Order of two Bloch levels at M in a hexagonal lattice with plane group p6

A particle in the infinite continuum has H = −∇² + V, with

V = −0.8 C₁ + 0.5 C₂ − 0.5 C₃
C₁ = cos(2x − y) + cos(x − 2y) + cos(x + y)
C₂ = cos(3x − y) + cos(2x − 3y) + cos(x + 2y)
C₃ = cos 3x + cos 3y + cos(3x − 3y)

The coordinates are the phases bᵢ·r of the cell's reciprocal basis, so ∇² = ∂x² + ∂x∂y + ∂y², with energies in units of ħ²b₁²/2m. Reciprocal vectors G = (h, j) have integer entries, and |G|² = h² + hj + j².

At Bloch vector k = (1/2, 0), sector A is odd under (x, y) → (−x, −y). Sector B is even under (−x, −y). Bound their lowest levels, E_A and E_B, and Δ = E_B − E_A.

Bounds are rounded outwards (lower ones down, upper ones up). Percentages, and bounds on Δ for this V, come from the printed numbers.

Term by term V ≥ −(0.8×3 + 0.5×3 + 0.5×3) = −5.4, and subdividing the cell proves V ≥ v = −4.66.

Sector A has symmetrized waves of kinetic energy 0.25, 0.75, 1.75, …, of which 25 are needed.

function | kinetic energy t | mean square
f₁ = sin(x/2) | 0.25 | 1/2
f₂ = sin(3x/2 − y) | 1.75 | 1/2
f₃ = sin(x/2 + y) | 1.75 | 1/2
f₄ = sin(3x/2) | 2.25 | 1/2
f₅ = sin(3x/2 − 2y) | 3.25 | 1/2
f₆ = sin(x/2 − 2y) | 3.25 | 1/2
f₇ = sin(5x/2 − y) | 4.75 | 1/2
f₈ = sin(3x/2 + y) | 4.75 | 1/2
f₉ = sin(x/2 + 2y) | 5.25 | 1/2
f₁₀ = sin(5x/2) | 6.25 | 1/2
f₁₁ = sin(3x/2 − 3y) | 6.75 | 1/2
f₁₂ = sin(5x/2 − 3y) | 7.75 | 1/2
f₁₃ = sin(x/2 − 3y) | 7.75 | 1/2
f₁₄ = sin(7x/2 − 2y) | 9.25 | 1/2
f₁₅ = sin(3x/2 + 2y) | 9.25 | 1/2
f₁₆ = sin(7x/2 − y) | 9.75 | 1/2
f₁₇ = sin(5x/2 + y) | 9.75 | 1/2
f₁₈ = sin(7x/2 − 3y) | 10.75 | 1/2
f₁₉ = sin(x/2 + 3y) | 10.75 | 1/2
f₂₀ = sin(7x/2) | 12.25 | 1/2
f₂₁ = sin(3x/2 − 4y) | 12.25 | 1/2
f₂₂ = sin(7x/2 − 4y) | 14.25 | 1/2
f₂₃ = sin(9x/2 − 2y) | 15.25 | 1/2
f₂₄ = sin(9x/2 − y) | 16.75 | 1/2
f₂₅ = sin(9x/2 − 4y) | 18.25 | 1/2

C₁f₁ = −(1/2) f₂ − (1/2) f₃ + (1/2) f₅ − (1/2) f₆ + (1/2) f₇ + (1/2) f₈
C₂f₁ = −(1/2) f₇ − (1/2) f₉ − (1/2) f₁₁ + (1/2) f₁₂ + (1/2) f₁₅ + (1/2) f₁₆
C₃f₁ = −(1/2) f₁₀ − (1/2) f₁₂ + (1/2) f₁₃ + (1/2) f₁₈ + (1/2) f₁₉ + (1/2) f₂₀
Vf₁ = 0.4 f₂ + 0.4 f₃ − 0.4 f₅ + 0.4 f₆ − 0.65 f₇ − 0.4 f₈ − 0.25 f₉ + 0.25 f₁₀ − 0.25 f₁₁ + 0.5 f₁₂ − 0.25 f₁₃ + 0.25 f₁₅ + 0.25 f₁₆ − 0.25 f₁₈ − 0.25 f₁₉ − 0.25 f₂₀
C₁f₂ = −(1/2) f₁ + (1/2) f₃ + (1/2) f₆ + (1/2) f₁₀ + (1/2) f₁₂ + (1/2) f₁₄
C₂f₂ = −(1/2) f₄ − (1/2) f₆ + (1/2) f₁₃ + (1/2) f₁₇ + (1/2) f₂₂ + (1/2) f₂₃
C₃f₂ = −(1/2) f₅ − (1/2) f₈ + (1/2) f₁₅ + (1/2) f₂₁ + (1/2) f₂₄ + (1/2) f₂₅
Vf₂ = 0.4 f₁ − 0.4 f₃ − 0.25 f₄ + 0.25 f₅ − 0.65 f₆ + 0.25 f₈ − 0.4 f₁₀ − 0.4 f₁₂ + 0.25 f₁₃ − 0.4 f₁₄ − 0.25 f₁₅ + 0.25 f₁₇ − 0.25 f₂₁ + 0.25 f₂₂ + 0.25 f₂₃ − 0.25 f₂₄ − 0.25 f₂₅

So f₁ has energy θ = 0.25, and squared couplings (after normalization) w₂ = 0.4² = 0.16, w₃ = 0.4² = 0.16, w₅ = 0.4² = 0.16, w₆ = 0.4² = 0.16, w₇ = 0.65² = 0.4225, w₈ = 0.4² = 0.16, w₉ = 0.25² = 0.0625, w₁₀ = 0.25² = 0.0625, w₁₁ = 0.25² = 0.0625, w₁₂ = 0.5² = 0.25, w₁₃ = 0.25² = 0.0625, w₁₅ = 0.25² = 0.0625, w₁₆ = 0.25² = 0.0625, w₁₈ = 0.25² = 0.0625, w₁₉ = 0.25² = 0.0625 and w₂₀ = 0.25² = 0.0625. Orthogonal to f₁ and f₂, H ≥ t + v ≥ 0.75 − 4.66 = −3.91. So E = −3.92 is a lower bound if the Schur complement of H − E on f₁ and f₂ is nonnegative. Each other function lowers that by at most the product of its couplings over t + v − E, which leaves 1/2 × [[a, b], [b, c]], with
a = 4.17 − 0.16/1.01 − 0.32/2.51 − 0.5825/4.01 − 0.0625/4.51 − 0.0625/5.51 − 0.0625/6.01 − 0.3125/7.01 − 0.0625/8.51 − 0.0625/9.01 − 0.125/10.01 − 0.0625/11.51 ≥ 3.626
c = 5.67 − 0.16/1.01 − 0.0625/1.51 − 0.485/2.51 − 0.0625/4.01 − 0.16/5.51 − 0.2225/7.01 − 0.2225/8.51 − 0.0625/9.01 − 0.0625/11.51 − 0.0625/13.51 − 0.0625/14.51 − 0.0625/16.01 − 0.0625/17.51 ≥ 5.145
|b| = |0.4 + 0.16/1.01 + 0.36/2.51 + 0.1/4.01 + 0.1/5.51 + 0.2625/7.01 + 0.0625/8.51| ≤ 0.79
As a > 0 and ac ≥ b², E_A ≥ −3.92. From above, f₁ + u f₂ has energy (0.25 + 0.8 u + 1.75 u²)/(1 + u²), and u = −0.25 gives E_A ≤ 0.15.

Sector B starts at t = 0.25, 0.75, 1.75, …, of which 25 are needed.

function | t | mean square
g₁ = cos(x/2) | 0.25 | 1/2
g₂ = cos(3x/2 − y) | 1.75 | 1/2
g₃ = cos(x/2 + y) | 1.75 | 1/2
g₄ = cos(3x/2) | 2.25 | 1/2
g₅ = cos(3x/2 − 2y) | 3.25 | 1/2
g₆ = cos(x/2 − 2y) | 3.25 | 1/2
g₇ = cos(5x/2 − y) | 4.75 | 1/2
g₈ = cos(3x/2 + y) | 4.75 | 1/2
g₉ = cos(x/2 + 2y) | 5.25 | 1/2
g₁₀ = cos(5x/2) | 6.25 | 1/2
g₁₁ = cos(3x/2 − 3y) | 6.75 | 1/2
g₁₂ = cos(5x/2 − 3y) | 7.75 | 1/2
g₁₃ = cos(x/2 − 3y) | 7.75 | 1/2
g₁₄ = cos(7x/2 − 2y) | 9.25 | 1/2
g₁₅ = cos(3x/2 + 2y) | 9.25 | 1/2
g₁₆ = cos(7x/2 − y) | 9.75 | 1/2
g₁₇ = cos(5x/2 + y) | 9.75 | 1/2
g₁₈ = cos(7x/2 − 3y) | 10.75 | 1/2
g₁₉ = cos(x/2 + 3y) | 10.75 | 1/2
g₂₀ = cos(7x/2) | 12.25 | 1/2
g₂₁ = cos(3x/2 − 4y) | 12.25 | 1/2
g₂₂ = cos(7x/2 − 4y) | 14.25 | 1/2
g₂₃ = cos(9x/2 − 2y) | 15.25 | 1/2
g₂₄ = cos(9x/2 − y) | 16.75 | 1/2
g₂₅ = cos(9x/2 − 4y) | 18.25 | 1/2

C₁g₁ = (1/2) g₂ + (1/2) g₃ + (1/2) g₅ + (1/2) g₆ + (1/2) g₇ + (1/2) g₈
C₂g₁ = (1/2) g₇ + (1/2) g₉ + (1/2) g₁₁ + (1/2) g₁₂ + (1/2) g₁₅ + (1/2) g₁₆
C₃g₁ = (1/2) g₁₀ + (1/2) g₁₂ + (1/2) g₁₃ + (1/2) g₁₈ + (1/2) g₁₉ + (1/2) g₂₀
Vg₁ = −0.4 g₂ − 0.4 g₃ − 0.4 g₅ − 0.4 g₆ − 0.15 g₇ − 0.4 g₈ + 0.25 g₉ − 0.25 g₁₀ + 0.25 g₁₁ − 0.25 g₁₃ + 0.25 g₁₅ + 0.25 g₁₆ − 0.25 g₁₈ − 0.25 g₁₉ − 0.25 g₂₀
C₁g₂ = (1/2) g₁ + (1/2) g₃ + (1/2) g₆ + (1/2) g₁₀ + (1/2) g₁₂ + (1/2) g₁₄
C₂g₂ = (1/2) g₄ + (1/2) g₆ + (1/2) g₁₃ + (1/2) g₁₇ + (1/2) g₂₂ + (1/2) g₂₃
C₃g₂ = (1/2) g₅ + (1/2) g₈ + (1/2) g₁₅ + (1/2) g₂₁ + (1/2) g₂₄ + (1/2) g₂₅
Vg₂ = −0.4 g₁ − 0.4 g₃ + 0.25 g₄ − 0.25 g₅ − 0.15 g₆ − 0.25 g₈ − 0.4 g₁₀ − 0.4 g₁₂ + 0.25 g₁₃ − 0.4 g₁₄ − 0.25 g₁₅ + 0.25 g₁₇ − 0.25 g₂₁ + 0.25 g₂₂ + 0.25 g₂₃ − 0.25 g₂₄ − 0.25 g₂₅

Here θ = 0.25, and w₂ = 0.4² = 0.16, w₃ = 0.4² = 0.16, w₅ = 0.4² = 0.16, w₆ = 0.4² = 0.16, w₇ = 0.15² = 0.0225, w₈ = 0.4² = 0.16, w₉ = 0.25² = 0.0625, w₁₀ = 0.25² = 0.0625, w₁₁ = 0.25² = 0.0625, w₁₃ = 0.25² = 0.0625, w₁₅ = 0.25² = 0.0625, w₁₆ = 0.25² = 0.0625, w₁₈ = 0.25² = 0.0625, w₁₉ = 0.25² = 0.0625 and w₂₀ = 0.25² = 0.0625. Keeping g₁ and g₂, with E = −3.92 below 0.75 − 4.66:
a = 4.17 − 0.16/1.01 − 0.32/2.51 − 0.1825/4.01 − 0.0625/4.51 − 0.0625/5.51 − 0.0625/6.01 − 0.0625/7.01 − 0.0625/8.51 − 0.0625/9.01 − 0.125/10.01 − 0.0625/11.51 ≥ 3.761
c = 5.67 − 0.16/1.01 − 0.0625/1.51 − 0.085/2.51 − 0.0625/4.01 − 0.16/5.51 − 0.2225/7.01 − 0.2225/8.51 − 0.0625/9.01 − 0.0625/11.51 − 0.0625/13.51 − 0.0625/14.51 − 0.0625/16.01 − 0.0625/17.51 ≥ 5.305
|b| = |−0.4 − 0.16/1.01 − 0.16/2.51 − 0.1/4.01 − 0.1/5.51 + 0.0625/7.01 + 0.0625/8.51| ≤ 0.649
As a > 0 and ac ≥ b², E_B ≥ −3.92. From above, g₁ + u g₂ has energy (0.25 − 0.8 u + 1.75 u²)/(1 + u²), and u = 0.25 gives E_B ≤ 0.15.

So far −4.07 ≤ Δ ≤ 4.07, which leaves the order open. Now let P project on a sector's n functions of least kinetic energy, listed above or not. Ritz's upper bound ignores the rest. Schur's lower bound keeps the couplings to them, but lowers V to −4.66 among them. Aronszajn's lowers W = V + 4.66 ≥ 0 to WP(PWP)⁻¹PW, and also bounds the second level, which Temple's inequality needs.

sector | n | Ritz (upper) | Schur | Aronszajn | Temple | (upper − best lower)/splitting | time
A | 1 | 0.25 | −3.92 | −3.92 | no bound | 8663% | 4 ms
A | 4 | −0.01 | −2.44 | −2.42 | no bound | 5006% | 4 ms
A | 9 | −0.41 | −0.86 | −0.80 | −2.61 | 810% | 4 ms
A | 21 | −0.604 | −0.670 | −0.664 | −0.994 | 125% | 6 ms
A | 48 | −0.64966 | −0.65030 | −0.65028 | −0.65998 | 1.3% | 9 ms
A | 106 | −0.65021487 | −0.65021526 | −0.65021526 | −0.65022861 | 0.00081% | 26 ms
B | 1 | 0.25 | −3.92 | −3.92 | no bound | 8663% | 4 ms
B | 4 | 0.03 | −2.69 | −2.50 | no bound | 5256% | 4 ms
B | 9 | −0.24 | −1.14 | −0.95 | −76.50 | 1475% | 4 ms
B | 21 | −0.557 | −0.619 | −0.614 | −1.951 | 118% | 5 ms
B | 48 | −0.60118 | −0.60222 | −0.60218 | −0.65345 | 2.1% | 10 ms
B | 106 | −0.60207659 | −0.60207712 | −0.60207711 | −0.60213713 | 0.0011% | 25 ms

Hence 0.04813776 ≤ Δ ≤ 0.04813867, and A is lower. The table's percentages take the splitting as 0.048138215. Among all the levels at this k (uncertified), E_A is band 1 and E_B is band 2.

First-order perturbation theory gives Δ = 0, missing the splitting. Second order gives 0.25 − 0.32/1.5 − 0.32/3 − 0.5825/4.5 − 0.0625/5 − 0.0625/6 − 0.0625/6.5 − 0.3125/7.5 − 0.0625/9 − 0.0625/9.5 − 0.125/10.5 − 0.0625/12 ≈ −0.304 for A, which is provably too high, by about 719% of |Δ|. For B it gives 0.25 − 0.32/1.5 − 0.32/3 − 0.1825/4.5 − 0.0625/5 − 0.0625/6 − 0.0625/6.5 − 0.0625/7.5 − 0.0625/9 − 0.0625/9.5 − 0.125/10.5 − 0.0625/12 ≈ −0.182, which is provably too high, by about 873% of |Δ|.

With λV in place of V, the two unrounded second-order sums predict Δ ≈ 0.1222 λ².

λ | predicted | certified Δ
−1 | 0.122 | [0.0277, 0.0278]
0.25 | 0.00764 | [0.0108, 0.0109]
0.5 | 0.0306 | [0.0502, 0.0503]
1 | 0.122 | [0.0481, 0.0482]
2 | 0.489 | [0.00544, 0.00545]
4 | 1.96 | [0.000153, 0.000154]